Raising a lower bound a few operators at a time: 6 electrons in 5 orbitals of metaboric acid with its O1–B bond stretched to 2.80 Å, with one electron added

Metaboric acid (BHO₂, SMILES OB=O, with its heavy atoms numbered from the left), with its O1–B bond stretched from 1.30 to 2.80 Å. Bond lengths in Å: B–O3 1.20. We keep 6 electrons in 5 atom-centred combinations of RHF/6-31G* orbitals, and freeze the other 16. They are 1 = sp(O1), 2 = p(O1→B), 3 = sp(B→O1), 4 = p(B), 5 = p(O3).

Let a_p and b_p remove an up and a down electron from orbital p, and E_pq = a_p†a_q + b_p†b_q. Then H = Σ h_pq E_pq + ½ Σ (pq|rs) (E_pq E_rs − δ_qr E_ps) is defined by these rounded integrals, with h_pq = h_qp and (pq|rs) = (qp|rs) = (rs|pq). Any others are set to zero. That can drop small repulsion integrals. With that and the rounding, this H is only a model of the active space. Energies are in millihartree.
h11 = −3035, h22 = −2523, h33 = −1845, h44 = −1584, h55 = −1834, h12 = −111, h13 = −20, h14 = −5, h15 = −2, h23 = 4, h24 = −3, h25 = 1, h34 = −16, h35 = 4, h45 = −149
(11|11) = 884, (11|22) = 722, (11|33) = 238, (11|44) = 188, (11|55) = 135, (22|22) = 763, (22|33) = 250, (22|44) = 194, (22|55) = 140, (33|33) = 546, (33|44) = 456, (33|55) = 290, (44|44) = 508, (44|55) = 359, (55|55) = 830
(12|12) = 113, (23|23) = 4, (34|34) = 67, (35|35) = 3, (45|45) = 8
(11|12) = −10, (11|14) = −3, (11|15) = 3, (11|23) = −20, (11|34) = 8, (11|45) = −4, (22|12) = 23, (22|15) = 2, (22|23) = −18, (22|34) = 2, (22|45) = −4, (33|12) = 29, (33|13) = −6, (33|23) = −3, (33|45) = −8, (44|12) = 18, (44|13) = −7, (44|14) = −2, (44|23) = −7, (44|34) = 2, (44|45) = 6, (55|12) = 10, (55|13) = −5, (55|14) = −2, (55|23) = −8, (55|45) = −13
(12|13) = −6, (12|23) = 4, (14|34) = −2, (34|35) = −9

Here we add one electron, and keep the same orbitals and geometry.

E₀ is the lowest energy of this finite-basis H for N↑ = 4 up and N↓ = 3 down electrons. Write u_p = a_p†a_p and d_p = b_p†b_p for the occupations. ⟨H⟩ is linear in the moments, the expectation values of normal-ordered products, which make up the reduced density matrices (RDMs). As H is real, we can take the state to be real, so that a product and its adjoint have the same moment. Minimizing ⟨H⟩ over all values of the moments that meet a chosen set of necessary conditions is a semidefinite program, and gives a lower bound (the variational 2-RDM method, or bootstrap).

The N-representability conditions that we impose are:
- Sum rules: ⟨(N↑ − 4)X⟩ = ⟨(N↓ − 3)X⟩ = 0, where X is 1, a_p†a_q or b_p†b_q.
- Box bounds: a product of occupations has a moment between 0 and 1, and any other moment is within ±0.5.
- ⟨A†A⟩ ≥ 0 for each single operator A that is a product of one or two creators or annihilators.
- The square O†O has ⟨O†O⟩ ≥ 0 for every real combination O of the operators in a chosen basis, so that their moment matrix ⟨A†B⟩ is positive semidefinite. It has a block for each way of changing N↑ and N↓: a†a (with b†b and 1), a†b, b†a, aa, ba, bb, a†a†, a†b†, b†b†, a, b, a† and b†. Complete blocks give the P (pair), Q (hole pair) and G (particle–hole) conditions.

This H is small enough to diagonalize, so we do that first. To make a trial state, we take the main kets of the exact lowest state, and optimize and round their amplitudes. This trial state, which we don't normalize, gives an upper bound. In its kets, pq creates the singlet pair a_p†b_q† + a_q†b_p†, pp creates a_p†b_p†, and a lone p creates a_p†.
ψ = 200|11 33 55 2⟩ − 117|11 22 55 3⟩ + 101|11 33 45 2⟩ − 71|11 22 45 3⟩ + 26|11 33 44 2⟩ − 23|11 44 55 2⟩ − 19|11 22 44 3⟩ − 7|11 22 34 5⟩ − 3|14 22 55 3⟩ − 2|11 22 33 5⟩ + 2|14 33 55 2⟩ + 2|22 33 45 1⟩ + 2|22 33 55 1⟩ − |11 23 44 5⟩ − |11 24 55 3⟩ − |13 44 55 2⟩ + |15 22 44 3⟩ − |15 33 44 2⟩
Its energy is U ≈ −9167.344, and its correlation energy, counted from the determinant of its most occupied natural orbitals, is 14.5. The orbitals hold 2.00, 1.27, 1.71, 0.39 and 1.63 electrons. By the gap we mean U minus the lower bound, and by a gain or loss a rise or fall of the lower bound. We also solve with complete blocks beforehand, and use that bound and E₀ to judge our progress and decide when to stop.

We start with these operators in the basis:
Complete blocks: aa, a†b†
The bound is then −9278.9.

At each step we look for single operators or small groups that would rule out the current minimizer, and shortlist them, mainly by cheap estimates that use ψ. We try each candidate by solving again, and keep the one that raises the bound most per operator. Those that we show or work through are picked afterwards: the winner, and a sample that favours large gains and violations. Choices are made before rounding, and ties or very near ties are broken arbitrarily. Gains, losses and computed bounds follow from the rounded gaps, so a very small gain or loss shows as zero. Moments, matrix entries, weights and other diagnostics are each rounded from unrounded values, so they can disagree in the last digits, or show as zero when small. Numbers are computed in floating point unless they are called proved. Proved bounds are rounded outwards, and the windows between them come from the printed numbers, as do percentages. By the minimizer we mean the optimal moments, taken near their analytic centre if they aren't unique.

In tables, O combines the new operators, and perhaps some already in the basis, so that its square has a negative average at the minimizer.

Steps 1 to 3, showing only what we keep:
step | gap | add | O | ⟨O†O⟩ | in ψ | gain
1 | 111.6 | a1†a3†, a2†a3† | a1†a3† + a2†a3† | −1.0 | 0 | 15.5
2 | 96.1 | a1†a2† | a1†a2† − a2†a3† | −1.0 | 0 | 7.0
3 | 89.1 | a1†a4† | a1†a3† + a1†a4† | −1.0 | 0 | 5.7

The dual solution is a certificate: it writes ⟨H⟩ as the bound plus nonnegative terms, such as weighted squares. A term's slack is its value in ψ, so the slacks add up to the gap and show where the bound, or ψ, falls short. In a tight certificate, an operator's square can therefore have a large weight only if the operator nearly annihilates ψ. A certificate's split into squares isn't unique, so squares that we quote in different places can come from different splits.

Step 4. The gap is 83.4. We try 14 candidates, and show 11.
Slack in each block or other part of the certificate, leaving out any that rounds to zero: box bounds 46, single operators 6, aa 3, a†b† 28.
(a) The minimizer has ⟨a3†b4†b2a4⟩ = 0.21 (0.01 in ψ; coefficient 0 in ⟨H⟩), ⟨u3d4⟩ = 0.03 (0.18 in ψ), ⟨a3†b5†b2a4⟩ = −0.14 (0.02 in ψ; coefficient 0 in ⟨H⟩), ⟨u3d5⟩ = 0.65, ⟨u4d2⟩ = 0.24 and ⟨u3b4†b5⟩ = 0.41. For O = b4a3 − 0.5 b5a3 − 0.5 b2a4,
⟨O†O⟩ = ⟨u3d4⟩ + 0.25⟨u3d5⟩ + 0.25⟨u4d2⟩ − ⟨u3b4†b5⟩ − ⟨a3†b4†b2a4⟩ + 0.5⟨a3†b5†b2a4⟩ = 0.03 + 0.16 + 0.06 − 0.41 − 0.21 − 0.07 = −0.44, against 0.027 in ψ.
Adding b4a3, b5a3 and b2a4 gains 13.1.
(b) The minimizer has ⟨d3b1†b2⟩ = −0.5 (−0.01 in ψ; coefficient 58 in ⟨H⟩) and ⟨d2⟩ = 0.60 (0.27 in ψ). For A = b1†b3† and B = b2†b3†,
⟨A†A⟩ = 1 − ⟨d1⟩ − ⟨d3⟩ + ⟨d1d3⟩ = 0
⟨A†B⟩ = −⟨b1†b2⟩ + ⟨d3b1†b2⟩ = −0.49, ⟨B†B⟩ = 1 − ⟨d2⟩ − ⟨d3⟩ + ⟨d2d3⟩ = 0
So O = A + B has ⟨O†O⟩ = −1.0, against 0.01 in ψ.
Adding b1†b3† and b2†b3† would constrain ⟨d3b1†b2⟩, whose box-bound term has slack 11. They gain 10.9.
Gains from other candidates: b1†b2 and d3 → 10.2; b1†b3 and b2†b3 → 10.5; a3†b2, a4†b4 and a4†b5 → 15.6; a2†a5† → 2.1; a3†a4† → 0.6; a3†a5† → 2.0; a4†a5† → 0.2; b1†b2†, b1†b3† and b2†b3† → 14.0; b1†b3† and b1†b4† → 4.5.
We keep b1†b3† and b2†b3†.

Step 5. The gap is 72.5. We try 19 candidates, and show 11.
(a) The minimizer has ⟨a3†b4†b2a4⟩ = 0.21 (0.01 in ψ; coefficient 0 in ⟨H⟩), ⟨u3d4⟩ = 0.03 (0.18 in ψ), ⟨a3†b5†b2a4⟩ = −0.14 (0.02 in ψ; coefficient 0 in ⟨H⟩), ⟨u3d5⟩ = 0.65, ⟨u4d2⟩ = 0.24 and ⟨u3b4†b5⟩ = 0.41. For O = b4a3 − 0.5 b5a3 − 0.5 b2a4,
⟨O†O⟩ = ⟨u3d4⟩ + 0.25⟨u3d5⟩ + 0.25⟨u4d2⟩ − ⟨u3b4†b5⟩ − ⟨a3†b4†b2a4⟩ + 0.5⟨a3†b5†b2a4⟩ = 0.03 + 0.16 + 0.06 − 0.41 − 0.21 − 0.07 = −0.44, against 0.027 in ψ.
Adding b4a3, b5a3 and b2a4 gains 13.0.
(b) The minimizer has ⟨u3a1†a5⟩ = 0.5 (−0.01 in ψ; coefficient 0 in ⟨H⟩), ⟨u1⟩ = 1.00, ⟨u3⟩ = 0.86, ⟨u5⟩ = 0.84, ⟨u1u3⟩ = 0.86, ⟨u3u5⟩ = 0.70 and ⟨a1†a5⟩ = −0.01. For O = a1†a3† + a3†a5†,
⟨O†O⟩ = [1 − ⟨u1⟩ − ⟨u3⟩ + ⟨u1u3⟩] + [1 − ⟨u3⟩ − ⟨u5⟩ + ⟨u3u5⟩] + 2[⟨a1†a5⟩ − ⟨u3a1†a5⟩] = 0.00 + 0.00 − 1.02 = −1.02, against 0 in ψ.
Adding a3†a5† would constrain ⟨u3a1†a5⟩, whose box-bound term has slack 1. It gains 2.1.
(c) The minimizer has ⟨a3†b4†b2a4⟩ = 0.21 (0.01 in ψ; coefficient 0 in ⟨H⟩) and ⟨d4⟩ = 0.03 (0.19 in ψ). For A = a4†b4, B = a3†b2 and C = a4†b5,
⟨A†A⟩ = ⟨d4⟩ − ⟨u4d4⟩ = 0.03
⟨A†B⟩ = −⟨a3†b4†b2a4⟩ = −0.21, ⟨B†B⟩ = ⟨d2⟩ − ⟨u3d2⟩ = 0.13
⟨A†C⟩ = ⟨b4†b5⟩ − ⟨u4b4†b5⟩ = 0.34, ⟨B†C⟩ = −⟨a3†b5†b2a4⟩ = 0.14, ⟨C†C⟩ = ⟨d5⟩ − ⟨u4d5⟩ = 0.49
So O = A + 0.7B − 0.6C has ⟨O†O⟩ = −0.55, against 0.007 in ψ.
Adding a3†b2, a4†b4 and a4†b5 would constrain ⟨b4†b5⟩, whose box-bound term has slack 4. They gain 15.6.
Gains from other candidates: b1†b2 and d4 → 7.9; b1†b4 and b2†b4 → 8.0; b4b1 and b4b2 → 6.9; a2†a5† → 2.2; b1†b2† → 3.1; b1†b2†, b1†b5† and b2†b5† → 13.0; b1†b4† → 4.5; b3†b5† → 0.0.
We keep a3†b2, a4†b4 and a4†b5. The operator a4†b5 − 2.2 a4†b4 takes an electron from the antibonding combination of p(O3) and p(B), φ5 − 2.2φ4 (where φ_p is orbital p), which holds only 0.014 down electrons. So its square averages to only 0.014 in ψ, against 0.63 for a4†b5 alone. The new certificate has a4†b5 in the square of a4†b4 + 0.86 a3†b2 − 0.55 a4†b5, with weight 31.

Step 6. The gap is 56.9. We try 31 candidates, and show 8.
(a) The minimizer has ⟨d1b3†b4⟩ = −0.5 (0.00 in ψ; coefficient 16 in ⟨H⟩). For A = b1†b3† and B = b1†b4†,
⟨A†A⟩ = 1 − ⟨d1⟩ − ⟨d3⟩ + ⟨d1d3⟩ = 0
⟨A†B⟩ = −⟨b3†b4⟩ + ⟨d1b3†b4⟩ = −0.42, ⟨B†B⟩ = 1 − ⟨d1⟩ − ⟨d4⟩ + ⟨d1d4⟩ = 0.00
So O = A + B has ⟨O†O⟩ = −0.84, against less than 0.001 in ψ.
Adding b1†b4† would constrain ⟨d1b3†b4⟩, whose box-bound term has slack 6. It gains 4.4.
(b) The minimizer has ⟨d4b1†b2⟩ = −0.5 (0.00 in ψ; coefficient 36 in ⟨H⟩), ⟨d4⟩ = 0.23, ⟨d1d4⟩ = 0.23 and ⟨d2d4⟩ = 0.23. For O = b1†b4 − b2†b4,
⟨O†O⟩ = [⟨d4⟩ − ⟨d1d4⟩] + [⟨d4⟩ − ⟨d2d4⟩] + 2⟨d4b1†b2⟩ = 0.00 + 0.00 − 1.00 = −1.00, against 0.13 in ψ.
Adding b1†b4 and b2†b4 would constrain ⟨d4b1†b2⟩, whose box-bound term has slack 8. They gain 8.0.
(c) The minimizer has ⟨a3†b4†b3a4⟩ = −0.14 (−0.01 in ψ; coefficient 134 in ⟨H⟩) and ⟨a3†b5†b3a4⟩ = 0.10 (−0.01 in ψ; coefficient −18 in ⟨H⟩). For A = a3†b3, B = a4†b4 and C = a4†b5,
⟨A†A⟩ = ⟨d3⟩ − ⟨u3d3⟩ = 0.10
⟨A†B⟩ = −⟨a3†b4†b3a4⟩ = 0.14, ⟨B†B⟩ = ⟨d4⟩ − ⟨u4d4⟩ = 0.21
⟨A†C⟩ = −⟨a3†b5†b3a4⟩ = −0.10, ⟨B†C⟩ = ⟨b4†b5⟩ − ⟨u4b4†b5⟩ = 0.24, ⟨C†C⟩ = ⟨d5⟩ − ⟨u4d5⟩ = 0.50
So O = A − 0.9B + 0.5C has ⟨O†O⟩ = −0.17, against 0.002 in ψ.
Adding a3†b3 gains 4.7.
Gains from other candidates: a4†b3 → 0.3; b4b2 and b5b2 → 3.2; a2†a5† → 2.2; a3†a5† → 2.0; b3†b5† → 0.0.
We keep a3†b3, which flips the spin in sp(B→O1).

Step 7. The gap is 52.2. We try 33 candidates, and show 6.
Terms with most slack, taking at most one from each block: the square of a3†b3† + 0.48 a5†b5† + 0.44 a4†b4† − 0.31 a3†b2† + … with weight 173 has 9; 16(0.5 + ⟨d4b1†b2⟩) has 8.
The off-diagonal moments that lower the minimizer's energy most, relative to ψ, are ⟨d4b1†b2⟩ = −0.5 (0.00 in ψ; coefficient 36 in ⟨H⟩), ⟨b4†b5⟩ = 0.41 (0.37 in ψ; coefficient −298 in ⟨H⟩), ⟨a3†b3†b4a4⟩ = −0.13 (−0.05 in ψ; coefficient 134 in ⟨H⟩) and ⟨d1b3†b4⟩ = −0.5 (0.00 in ψ; coefficient 16 in ⟨H⟩).
The minimizer has ⟨d5b1†b2⟩ = 0.48 (−0.01 in ψ; coefficient 20 in ⟨H⟩), ⟨d1⟩ = 1.00, ⟨d2⟩ = 0.28, ⟨d5⟩ = 0.76, ⟨d1d5⟩ = 0.76, ⟨d2d5⟩ = 0.04 and ⟨b1†b2⟩ = −0.02. For O = b1†b5† − b2†b5†,
⟨O†O⟩ = [1 − ⟨d1⟩ − ⟨d5⟩ + ⟨d1d5⟩] + [1 − ⟨d2⟩ − ⟨d5⟩ + ⟨d2d5⟩] − 2[⟨d5b1†b2⟩ − ⟨b1†b2⟩] = 0.00 + 0.00 − 1.00 = −1.00, against 0.12 in ψ.
Adding b1†b5† and b2†b5† gains 8.0, though neither helps alone.
Other candidates:
add | O | ⟨O†O⟩ | in ψ | gain
a4†b2 | a4†b2 − 0.9 a4†b4 | −0.45 | 0.34 | 1.9
b4b2, b5b2 | b5b2 − 0.8 b4b2 | −0.62 | 0.088 | 3.9
a2†a5† | a1†a2† − a2†a5† | −1.0 | 0 | 2.0
b1†b4† | b1†b3† + b1†b4† | −0.65 | <0.001 | 4.5
b2†b4† | b2†b3† + 0.2 b2†b4† | −0.042 | 0.029 | 0.7
We keep b1†b4†, which puts a pair into sp(O1) and p(B). Since b1†b4† puts an electron into the nearly full sp(O1), it nearly annihilates ψ, and its square averages to only 0.0001 there. The new certificate has b1†b4† in the square of b1†b3† + 0.07 b1†b4†, with weight 111, and its cross terms with b1†b4† supply all of the coefficient 16 of ⟨d1b3†b4⟩ in ⟨H⟩.

Step 8. The gap is 47.7. We try 31 candidates, and show 11.
The minimizer has ⟨a4†b3†b4a5⟩ = −0.11 (0.00 in ψ; coefficient 0 in ⟨H⟩). For A = a4†b4, B = a5†b3, C = a3†b3 and D = a4†b5,
⟨A†A⟩ = ⟨d4⟩ − ⟨u4d4⟩ = 0.21
⟨A†B⟩ = −⟨a4†b3†b4a5⟩ = 0.108, ⟨B†B⟩ = ⟨d3⟩ − ⟨u5d3⟩ = 0.11
⟨A†C⟩ = −⟨a3†b4†b3a4⟩ = 0.036, ⟨B†C⟩ = −⟨d3a3†a5⟩ = −0.031, ⟨C†C⟩ = ⟨d3⟩ − ⟨u3d3⟩ = 0.04
⟨A†D⟩ = ⟨b4†b5⟩ − ⟨u4b4†b5⟩ = 0.29, ⟨B†D⟩ = −⟨a4†b3†b5a5⟩ = −0.02, ⟨C†D⟩ = −⟨a3†b5†b3a4⟩ = −0.01, ⟨D†D⟩ = ⟨d5⟩ − ⟨u4d5⟩ = 0.55
So O = A − 0.9B − 0.7C − 0.5D has ⟨O†O⟩ = −0.14, against 0.11 in ψ.
Adding a5†b3 gains 2.9.
Other candidates:
add | O | ⟨O†O⟩ | in ψ | gain
b1†b4, b2†b4 | b1†b4 − b2†b4 | −1.0 | 0.13 | 8.0
a3†b4 | a3†b4 + 0.6 a4†b4 − 0.4 a4†b5 | −0.10 | 0.011 | 0.4
a4†b2 | a4†b2 − 0.9 a4†b4 | −0.43 | 0.34 | 3.7
b4b2, b5b2 | b5b2 − 0.8 b4b2 | −0.60 | 0.088 | 3.7
a2†a4† | a1†a2† − a2†a4† | −0.44 | 0 | 2.7
a2†a5† | a1†a2† − a2†a5† | −1.0 | 0 | 2.0
a3†a5† | a1†a3† + a3†a5† | −1.0 | 0 | 1.9
b1†b2† | b1†b2† − b2†b3† | −1.0 | 0.01 | 2.1
b2†b4† | b1†b4† + 0.5 b2†b4† | −0.30 | 0.16 | 7.7
b4†b5† | b1†b4† + b4†b5† | −0.48 | 0.001 | 0.0
We keep b2†b4†, which puts a pair into p(O1→B) and p(B).

Step 9. The gap is 40.0. We try 31 candidates, and show 8.
Slack by part: box bounds 20.2, single operators 4.6, aa 2.6, a†b† 11.3, b†b† 1.3.
(a) The minimizer has ⟨b2†b4⟩ = 0.50 (0.00 in ψ; coefficient −6 in ⟨H⟩), ⟨d2⟩ = 0.31, ⟨d4⟩ = 0.23, ⟨u4d2⟩ = 0.17, ⟨u4d4⟩ = 0.02 and ⟨u4b2†b4⟩ = 0.10. For O = a4†b2 − 0.9 a4†b4,
⟨O†O⟩ = [⟨d2⟩ − ⟨u4d2⟩] + 0.81[⟨d4⟩ − ⟨u4d4⟩] − 1.8[⟨b2†b4⟩ − ⟨u4b2†b4⟩] = 0.14 + 0.17 − 0.72 = −0.41, against 0.34 in ψ.
Adding a4†b2 gains 4.6.
(b) The minimizer has ⟨u3d4⟩ = 0.226 (0.18 in ψ), ⟨d4a3†a4⟩ = 0.037 (0.00 in ψ; coefficient 4 in ⟨H⟩), ⟨a3†b5†b4a4⟩ = −0.028 (−0.002 in ψ; coefficient 0 in ⟨H⟩), ⟨d4⟩ = 0.226, ⟨d5⟩ = 0.76, ⟨u4d5⟩ = 0.21, ⟨b4†b5⟩ = 0.41 and ⟨u4b4†b5⟩ = 0.12. For O = a3†b4 + 0.5 a4†b4 − 0.3 a4†b5,
⟨O†O⟩ = [⟨d4⟩ − ⟨u3d4⟩] + 0.25[⟨d4⟩ − ⟨u4d4⟩] + 0.09[⟨d5⟩ − ⟨u4d5⟩] − ⟨d4a3†a4⟩ + 0.6⟨a3†b5†b4a4⟩ − 0.3[⟨b4†b5⟩ − ⟨u4b4†b5⟩] = 0.000 + 0.052 + 0.050 − 0.037 − 0.017 − 0.087 = −0.039, against 0.0075 in ψ.
Adding a3†b4 would constrain ⟨u3b2†b4⟩, whose box-bound term has slack 2.3. It gains 0.3.
(c) The minimizer has ⟨d3b4†b5⟩ = −0.19 (0.27 in ψ; coefficient 2 in ⟨H⟩), ⟨d3d4⟩ = 0 and ⟨d3d5⟩ = 0.70. For O = b3†b5 − 0.9 b3†b4,
⟨O†O⟩ = [⟨d5⟩ − ⟨d3d5⟩] + 0.81[⟨d4⟩ − ⟨d3d4⟩] − 1.8[⟨b4†b5⟩ − ⟨d3b4†b5⟩] = 0.06 + 0.18 − 1.08 = −0.84, against 0.087 in ψ.
Adding b3†b4 and b3†b5 gains 4.5.
Gains from other candidates: a5†b2 → 4.4; b4b2 and b5b2 → 3.6; a2†a5† → 2.1; b1†b2† → 2.1; b3†b4† → 0.7.
We keep a4†b2, which moves an electron from p(O1→B) to p(B) and flips its spin.

Step 10. The gap is 35.4. We try 31 candidates, and show 11.
Terms with most slack: the square of a3†b3† + 0.47 a5†b5† + 0.43 a4†b4† − 0.31 a3†b2† + … with weight 179 has 8; 10(0.5 − ⟨d2b4†b5⟩) has 4.0.
(a) The minimizer has ⟨u3a1†a5⟩ = 0.5 (−0.01 in ψ; coefficient 0 in ⟨H⟩), ⟨u1⟩ = 1.00, ⟨u3⟩ = 0.92, ⟨u5⟩ = 0.83, ⟨u1u3⟩ = 0.92, ⟨u3u5⟩ = 0.75 and ⟨a1†a5⟩ = 0.00. For O = a1†a3† + a3†a5†,
⟨O†O⟩ = [1 − ⟨u1⟩ − ⟨u3⟩ + ⟨u1u3⟩] + [1 − ⟨u3⟩ − ⟨u5⟩ + ⟨u3u5⟩] + 2[⟨a1†a5⟩ − ⟨u3a1†a5⟩] = 0.00 + 0.00 − 1.00 = −1.00, against 0 in ψ.
Adding a3†a5† would constrain ⟨u3a1†a5⟩, whose box-bound term has slack 1.7. It gains 2.2.
(b) The minimizer has ⟨u2a1†a4⟩ = −0.24 (0.01 in ψ; coefficient 0 in ⟨H⟩), ⟨u2⟩ = 0.96, ⟨u4⟩ = 0.29, ⟨u1u2⟩ = 0.96, ⟨u2u4⟩ = 0.25 and ⟨a1†a4⟩ = 0.01. For O = a1†a2† − a2†a4†,
⟨O†O⟩ = [1 − ⟨u1⟩ − ⟨u2⟩ + ⟨u1u2⟩] + [1 − ⟨u2⟩ − ⟨u4⟩ + ⟨u2u4⟩] − 2[⟨a1†a4⟩ − ⟨u2a1†a4⟩] = 0.00 + 0.00 − 0.50 = −0.50, against 0 in ψ.
Adding a2†a4† gains 3.2.
Gains from other candidates: b3†b4 and b3†b5 → 4.8; a2†b4 → 0.2; a3†b4 and a4†b3 → 6.0; a4†b3 → 1.2; a5†b4 → 0.5; b4b2 and b5b2 → 3.8; a2†a5† → 2.2; a4†a5† → 0.1; b1†b2† → 2.2.
We keep a2†a4†, which puts a pair into p(O1→B) and p(B). The new certificate has a2†a4† in the square of a2†a4† + 0.005 a1†a4† + …, with weight 1562, and its cross terms with a2†a4† supply 16 of the coefficient 36 of ⟨u4a1†a2⟩ in ⟨H⟩.

Step 11. The gap is 32.2. We try 31 candidates, and show 9.
Off the diagonal, the energy is lowered most by ⟨a3†b3†b4a4⟩ = −0.13 (−0.05 in ψ; coefficient 134 in ⟨H⟩), ⟨b4†b5⟩ = 0.399 (0.373 in ψ; coefficient −298 in ⟨H⟩) and ⟨a3†b4†b3a4⟩ = −0.033 (−0.005 in ψ; coefficient 134 in ⟨H⟩).
add | O | ⟨O†O⟩ | in ψ | gain
b3†b4, b3†b5 | b3†b5 − 0.9 b3†b4 | −0.85 | 0.087 | 4.8
a3†b4, a4†b3 | a3†b4 + a4†b2 − 0.7 a4†b3 | −0.30 | 0.001 | 5.4
b4b2, b5b2 | b5b2 − 0.8 b4b2 | −0.60 | 0.088 | 3.7
a2†a5† | a1†a2† − a2†a5† | −0.68 | 0 | 1.5
a3†a5† | a1†a2† − a3†a5† | −1.0 | 0 | 1.5
a4†a5† | a1†a4† − a4†a5† | −0.26 | 0 | 0.4
b1†b2† | b1†b2† − b2†b3† | −1.0 | 0.01 | 2.1
b1†b5†, b4†b5† | b1†b5† − b4†b5† | −0.93 | 0.001 | 2.8
b4†b5† | b1†b4† + b4†b5† | −0.50 | 0.001 | 0.0
We keep a3†b4 and a4†b3. The operator a4†b3 − 1.6 a4†b2 takes an electron from the combination of orbitals φ3 − 1.6φ2, which holds only 0.002 down electrons. So its square averages to only 0.0025 in ψ, against 0.59 for a4†b3 alone. The new certificate has a4†b3 in the square of a3†b4 + 0.54 a4†b2 − 0.41 a4†b3 − 0.06 a4†b4 + …, with weight 114, and its cross terms with a4†b3 supply 94 of the coefficient 134 of ⟨a3†b3†b4a4⟩ in ⟨H⟩.

Step 12. The gap is 26.82. We try 31 candidates, and show 11.
(a) The minimizer has ⟨d2b1†b3⟩ = −0.5 (0.01 in ψ; coefficient −8 in ⟨H⟩). For A = b1†b2† and B = b2†b3†,
⟨A†A⟩ = 1 − ⟨d1⟩ − ⟨d2⟩ + ⟨d1d2⟩ = 0
⟨A†B⟩ = ⟨b1†b3⟩ − ⟨d2b1†b3⟩ = 0.52, ⟨B†B⟩ = 1 − ⟨d2⟩ − ⟨d3⟩ + ⟨d2d3⟩ = 0.00
So O = A − B has ⟨O†O⟩ = −1.0, against 0.01 in ψ.
Adding b1†b2† would constrain ⟨d2b1†b3⟩ and ⟨d1b2†b3⟩, whose box-bound terms have slack 1.0 + 0.8 = 1.8. It gains 2.41.
(b) The minimizer has ⟨d4b1†b5⟩ = 0.23 (−0.01 in ψ; coefficient 0 in ⟨H⟩), ⟨d1⟩ = 1.00, ⟨d4⟩ = 0.22, ⟨d5⟩ = 0.77, ⟨d1d4⟩ = 0.22, ⟨d4d5⟩ = 0.00 and ⟨b1†b5⟩ = −0.02. For O = b1†b4† + b4†b5†,
⟨O†O⟩ = [1 − ⟨d1⟩ − ⟨d4⟩ + ⟨d1d4⟩] + [1 − ⟨d4⟩ − ⟨d5⟩ + ⟨d4d5⟩] + 2[⟨b1†b5⟩ − ⟨d4b1†b5⟩] = 0.00 + 0.01 − 0.50 = −0.49, against 0.001 in ψ.
Adding b4†b5† gains 0.00.
(c) The minimizer has ⟨d3b4†b5⟩ = −0.20 (0.27 in ψ; coefficient 2 in ⟨H⟩), ⟨d3d4⟩ = 0, ⟨d3d5⟩ = 0.76 and ⟨b4†b5⟩ = 0.40. For O = b3†b5 − 0.8 b3†b4,
⟨O†O⟩ = [⟨d5⟩ − ⟨d3d5⟩] + 0.64[⟨d4⟩ − ⟨d3d4⟩] − 1.6[⟨b4†b5⟩ − ⟨d3b4†b5⟩] = 0.01 + 0.14 − 0.96 = −0.81, against 0.10 in ψ.
Adding b3†b4 and b3†b5 gains 5.21.
Gains from other candidates: b1†b2, b4†b2 and b5†b2 → 5.78; b4†b2 and b5†b2 → 3.90; a2†b4 → 0.29; a3†b5 → 1.27; b4b2 and b5b2 → 4.15; a1†a5† → 0.70; a2†a5† → 1.01; a3†a5† → 1.02.
We keep b3†b4 and b3†b5. The operator b3†b5 − 2.2 b3†b4 takes an electron from the antibonding combination of p(O3) and p(B), φ5 − 2.2φ4, which holds only 0.014 down electrons. So its square averages to only 0.054 in ψ, against 0.23 for b3†b5 alone. The new certificate has b3†b5 in the square of b3†b5 − 0.45 b3†b4, with weight 11.

Step 13. The gap is 21.61. We try 31 candidates, and show 8.
Terms with most slack: the square of a5†b5† + 0.8 a4†b5† + 0.7 a4†b4† + 0.43 a3†b3† + … with weight 109 has 2.1; 4.0(0.5 + ⟨d2b1†b5⟩) has 2.0.
Off the diagonal, the energy is lowered most by ⟨b4†b5⟩ = 0.401 (0.373 in ψ; coefficient −298 in ⟨H⟩), ⟨a3†b3†b4a4⟩ = −0.088 (−0.054 in ψ; coefficient 134 in ⟨H⟩) and ⟨d4b1†b2⟩ = −0.08 (0.00 in ψ; coefficient 36 in ⟨H⟩).
add | O | ⟨O†O⟩ | in ψ | gain
b1†b3, d2 | b1†b3 + 0.8 d2 | −0.62 | 0.19 | 0.94
b2b1, b5b2 | b5b2 − 0.8 b2b1 | −0.58 | 0.39 | 1.51
b4b3, b5b3 | b4b3 − 0.4 b5b3 | −0.13 | 0.008 | 4.80
a2†a5† | a1†a2† − a2†a5† | −0.58 | 0 | 1.02
a3†a5† | a1†a2† − a3†a5† | −1.0 | 0 | 1.04
b1†b2† | b1†b2† − b2†b3† | −1.0 | 0.01 | 2.27
b3†b5† | b1†b3† + 0.7 b3†b5† | −0.25 | 0.022 | 0.00
b4†b5† | b1†b4† + b4†b5† | −0.48 | 0.001 | 0.00
We keep b4b3 and b5b3. The operator b5b3 − 2.2 b4b3 takes an electron from the antibonding combination of p(O3) and p(B), φ5 − 2.2φ4, which holds only 0.014 down electrons. So its square averages to only 0.029 in ψ, against 0.59 for b5b3 alone. The new certificate has b5b3 in the square of b4b3 − 0.39 b5b3, with weight 69.

Step 14. The gap is 16.81. We try 30 candidates, and show 10.
Slack by part: box bounds 6.1, single operators 0.1, a†a 1.7, a†b 1.0, aa 1.5, bb 0.6, a†b† 4.8, b†b† 1.0.
(a) The minimizer has ⟨a1†a2†a5a3⟩ = 0.5 (0.00 in ψ; coefficient 0 in ⟨H⟩), ⟨u1⟩ = 1.00, ⟨u2⟩ = 0.99, ⟨u3⟩ = 0.98, ⟨u5⟩ = 0.80, ⟨u1u2⟩ = 0.99 and ⟨u3u5⟩ = 0.79. For O = a1†a2† − a3†a5†,
⟨O†O⟩ = [1 − ⟨u1⟩ − ⟨u2⟩ + ⟨u1u2⟩] + [1 − ⟨u3⟩ − ⟨u5⟩ + ⟨u3u5⟩] − 2⟨a1†a2†a5a3⟩ = 0.00 + 0.01 − 1.00 = −0.99, against 0 in ψ.
Adding a3†a5† gains 0.98.
(b) The minimizer has ⟨d4b1†b5⟩ = 0.23 (−0.01 in ψ; coefficient 0 in ⟨H⟩), ⟨d1⟩ = 1.00, ⟨d4⟩ = 0.21, ⟨d5⟩ = 0.79, ⟨d1d4⟩ = 0.21, ⟨d4d5⟩ = 0.00 and ⟨b1†b5⟩ = −0.02. For O = b1†b4† + b4†b5†,
⟨O†O⟩ = [1 − ⟨d1⟩ − ⟨d4⟩ + ⟨d1d4⟩] + [1 − ⟨d4⟩ − ⟨d5⟩ + ⟨d4d5⟩] + 2[⟨b1†b5⟩ − ⟨d4b1†b5⟩] = 0.00 + 0.00 − 0.50 = −0.50, against 0.001 in ψ.
Adding b4†b5† gains 0.00.
(c) The minimizer has ⟨d2b1†b3⟩ = −0.5 (0.01 in ψ; coefficient −8 in ⟨H⟩), ⟨d2⟩ = 0.28, ⟨d3⟩ = 0.72, ⟨d1d2⟩ = 0.28, ⟨d2d3⟩ = 0.00 and ⟨b1†b3⟩ = 0.02. For O = b1†b2† − b2†b3†,
⟨O†O⟩ = [1 − ⟨d1⟩ − ⟨d2⟩ + ⟨d1d2⟩] + [1 − ⟨d2⟩ − ⟨d3⟩ + ⟨d2d3⟩] − 2[⟨b1†b3⟩ − ⟨d2b1†b3⟩] = 0.00 + 0.00 − 1.04 = −1.04, against 0.01 in ψ.
Adding b1†b2† gains 2.05.
Gains from other candidates: a4†a3 → 0.81; b1†b2 and b5†b2 → 1.92; b1†b5 → 0.05; a5†b3 → 2.05; b2b1 and b3b2 → 0.94; a2†a5† → 0.98; b3†b5† → 0.00.
We keep b1†b2†, which puts a pair into sp(O1) and p(O1→B). Since b1†b2† puts an electron into the nearly full sp(O1), it nearly annihilates ψ, and its square averages to only 0.0001 there. The new certificate has b1†b2† in the square of b1†b2† − 0.01 b1†b3† + …, with weight 699, and its cross terms with b1†b2† supply −14 of the coefficient −28 of ⟨d1b2†b3⟩ in ⟨H⟩.

Step 15. The gap is 14.76. We try 32 candidates, and show 9.
Terms with most slack: the square of a5†b5† + 0.37 a4†b5† + 0.36 a4†b4† + 0.32 a5†b3† + … with weight 222 has 2.1; 4.0(0.5 + ⟨d2b1†b5⟩) has 2.0.
Off the diagonal, the energy is lowered most by ⟨a3†b3†b4a4⟩ = −0.083 (−0.054 in ψ; coefficient 134 in ⟨H⟩), ⟨d4b1†b2⟩ = −0.08 (0.00 in ψ; coefficient 36 in ⟨H⟩) and ⟨b4†b5⟩ = 0.381 (0.373 in ψ; coefficient −298 in ⟨H⟩).
add | O | ⟨O†O⟩ | in ψ | gain
b1†b4, d3, d5 | b1†b4 + 0.6 d3 − 0.6 d5 | −1.1 | 0.12 | 2.04
b3†b1 | b3†b4 − 0.8 b3†b1 | −0.49 | 0.23 | 1.92
a2†b4 | a2†b4 − 0.8 a4†b2 + 0.5 a4†b3 | −0.028 | 0.0007 | 0.24
a5†b2 | a5†b2 + 0.8 a4†b4 + 0.4 a4†b3 − 0.4 a4†b5 | −0.027 | 0.0072 | 0.31
a2†a5† | a1†a2† − a2†a5† | −0.54 | 0 | 0.96
a3†a5† | a1†a2† − a3†a5† | −1.0 | 0 | 0.97
a4†a5† | a1†a4† − a4†a5† | −0.12 | 0 | 0.13
b2†b5† | b1†b2† − 0.9 b2†b5† | −0.80 | 0.11 | 1.94
b3†b4† | b1†b3† − 0.8 b3†b4† | −0.69 | 0.13 | 2.35
We keep b3†b4†, which puts a pair into sp(B→O1) and p(B). The operator b3†b4† + 0.6 b2†b4† puts an electron into the combination of orbitals φ3 + 0.6φ2, which already holds 0.99 down electrons. So its square averages to only 0.0014 in ψ, against 0.22 for b3†b4† alone. The new certificate has b3†b4† in the square of b1†b3† − 0.92 b3†b4† − 0.5 b2†b4†, with weight 2.2, and its cross terms with b3†b4† supply −4.0 of the coefficient −10 of ⟨b1†b4⟩ in ⟨H⟩.

If a square averages to −v at the minimizer, forcing it up to zero should raise the bound by about kv²/2, where k is its stiffness. A new operator often gains more than that, since it allows other squares too. One extra solve gives the stiffness of every square: 1/k = gᵀ(∇²Φ)⁻¹g, where g is the gradient of that average with respect to the independent moments, and Φ = −μ Σ log det is the interior-point solver's barrier, summed over the blocks and scalar inequalities, at the central path's point with μ = gap/200. These estimates can be a poor guide, so we leave them out at steps where box bounds account for much of the gap.

Step 16. The gap is 12.41. We try 31 candidates, and show 9.
add | lowest eigenvector of the enlarged matrix | eigenvalue −v | eigenvector's square in ψ | k | kv²/2 | gain
b1†b5, d2, b5†b1 | 0.6 d2 + 0.6 b1†b5 + 0.4 b5†b1 + 0.05 b3†b4 + … | −0.52 | 0.15 | 47 | 6.4 | 1.95
d2, b5†b1 | 0.7 b5†b1 + 0.7 d2 + 0.09 b3†b4 − 0.03 b3†b5 | −0.25 | 0.22 | 26 | 0.81 | 1.00
a2†b4 | 0.7 a2†b4 − 0.5 a4†b2 − 0.4 a4†b4 + 0.3 a4†b3 + … | −0.020 | 0.0010 | 490 | 0.10 | 0.24
a5†b3 | 0.6 a5†b3 + 0.5 a3†b4 − 0.4 a4†b4 + 0.3 a4†b2 + … | −0.012 | 0.0027 | 4900 | 0.35 | 1.98
b5b2 | 0.6 b4b3 + 0.6 b5b2 − 0.5 b5b3 | −0.090 | 0.016 | 0.86 | <0.01 | 0.00
a2†a5† | 0.7 a2†a5† − 0.7 a1†a2† + 0.04 a1†a3† + … | −0.27 | 0 | 21 | 0.77 | 0.96
a3†a5† | 0.7 a3†a5† − 0.6 a1†a2† + 0.4 a1†a3† + 0.07 a2†a4† + … | −0.60 | 0 | 1.5 | 0.27 | 0.97
a4†a5† | 0.7 a4†a5† − 0.6 a1†a4† − 0.2 a2†a4† + 0.2 a1†a3† + … | −0.065 | 0 | 61 | 0.13 | 0.13
b2†b5† | 0.7 b1†b2† − 0.7 b2†b5† − 0.09 b2†b4† − 0.05 b3†b4† + … | −0.45 | 0.040 | 56 | 5.7 | 1.94
We keep a5†b3, which moves an electron from sp(B→O1) to p(O3) and flips its spin. To see why a3†b4 and a5†b3 go together, note that a3†b4|11 44 55 2⟩ = a5†b3|11 33 45 2⟩. These kets have amplitudes −23 and 101 in ψ, so they cancel in a3†b4 + 0.23 a5†b3. Its square averages to 0.00045 in ψ, against 0.0063 for a3†b4 alone. The new certificate has a5†b3 in the square of a3†b4 + 0.53 a5†b3 + 0.11 a4†b2 + 0.05 a4†b3 + …, with weight 239, and its cross terms with a5†b3 supply −14 of the coefficient −16 of ⟨d3a4†a5⟩ in ⟨H⟩.

Steps 17 to 28, showing only what we keep:
step | gap | add | O | ⟨O†O⟩ | in ψ | gain
17 | 10.43 | a5†b4 | a5†b4 + 0.9 a4†b2 − 0.6 a4†b3 | −0.025 | 0.014 | 2.07
18 | 8.36 | b2†b5† | b1†b2† − 0.9 b2†b5† | −0.80 | 0.11 | 1.94
19 | 6.42 | a2†a5† | a1†a2† − a2†a5† | −0.56 | 0 | 0.99
20 | 5.43 | b1†b5† | b1†b4† + b1†b5† | −0.72 | <0.001 | 0.83
21 | 4.60 | a3†a4† | a2†a4† + a3†a4† | −0.26 | 0 | 0.68
22 | 3.92 | a4†a3 | b3†b4 − 0.7 b3†b5 + 0.1 a4†a3 | −0.0091 | 0.018 | 0.46
23 | 3.46 | a1†a5† | a1†a2† − a1†a5† | −0.10 | 0 | 0.29
24 | 3.17 | a5†b2 | a3†b4 − a5†b2 + a5†b3 | −0.0049 | 0.0013 | 0.24
25 | 2.925 | b4†b5† | b1†b5† + b4†b5† | −0.037 | 0.0006 | 0.135
26 | 2.790 | a2†b5 | a2†b5 + 0.9 a4†b4 − 0.4 a4†b5 | −0.013 | 0.0027 | 0.168
27 | 2.622 | b2†b4 | b2†b4 + b3†b4 | −0.023 | 0.029 | 0.243
28 | 2.379 | a3†b5 | a5†b2 + 0.9 a3†b5 + 0.4 a4†b3 | −0.0047 | 0.0010 | 0.310

With 35 operators added, the bound is −9169.413 and the gap is 2.069. We stop here to keep the program small.

To judge what completing one block would gain, we can add up kv²/2 over the negative eigenvectors that it would have at the last minimizer:
block | lowest eigenvalue | Σ kv²/2 | gain
a†a | −0.14 | 0.037 | 1.881
a†b | −0.045 | 0.54 | 0.648
b†a | 0 | 0 | 0.000
ba | −0.037 | 0.13 | 0.294
bb | −0.094 | 0.002 | 0.040
a†a† | −0.0080 | <0.001 | 0.000
b†b† | −0.095 | 0.001 | 0.063
Completing every block, which gives all of P, Q and G, would leave a gap of 0.119. Adding the T1 and T2 conditions as well, ⟨O†O + OO†⟩ ≥ 0 for every cubic O, would leave 0.110.

Call an orbital full if it holds over 1.5 electrons in ψ, empty if under 0.5, and otherwise half-full. This is what the bound loses when a whole class of operators is taken out of the basis, leaving aside the constant and any linear operators:
takes electrons from | puts them into | operators | loss
full | empty | 3 | 2.74
empty | half-full | 1 | 0.481
empty | full | 3 | 11.58
full | full | 4 | 6.86
full | half-full | 1 | 0.300
half-full | full | 2 | 0.406
half-full | empty | 1 | 0.304
empty | empty | 1 | 1.44
full, half-full | – | 3 | 0.000
full, full | – | 4 | 0.000
empty, full | – | 4 | 0.000
empty, half-full | – | 1 | 0.000
– | full, half-full | 12 | 491
– | full, full | 13 | 497
– | empty, full | 11 | 199.3
– | empty, half-full | 4 | 90.0
– | half-full, half-full | 1 | 132.8
– | empty, empty | 1 | 40.6

The sum-of-squares certificate for the conditions that we chose, rounded to rational numbers and verified in exact arithmetic, proves E₀ ≥ −9169.413. These are some of its main squares:
weight | operator | slack
645 | a5†b5† + 0.23 a5†b4† + 0.11 a3†b3† + 0.11 a2†b3† + … | 0.01
416 | a5†b4 + 0.32 a4†b4 + 0.08 a3†b3 − 0.04 a4†b5 + … | 0.02
245 | a3†b4 + 0.53 a5†b3 − 0.31 a5†b2 + 0.22 a2†b5 + … | 0.07
140 | a3†b5 + 0.67 a5†b3 + 0.42 a2†b5 + 0.35 a4†b3 + … | 0.01
117 | a4†b4 − 0.52 a4†b5 − 0.3 a3†b3 + 0.11 a3†b2 + … | 0.05
76 | b3†b4† + 0.53 b2†b4† − 0.12 b2†b5† + 0.09 b2†b3† | 0.20

With the trial state, we have proved −9169.413 ≤ E₀ ≤ −9167.343, a window of 2.070, or 14% of ψ's correlation energy. Our earlier diagonalization gave E₀ ≈ −9167.454, so the lower bound is off by 1.959 and the upper by 0.111.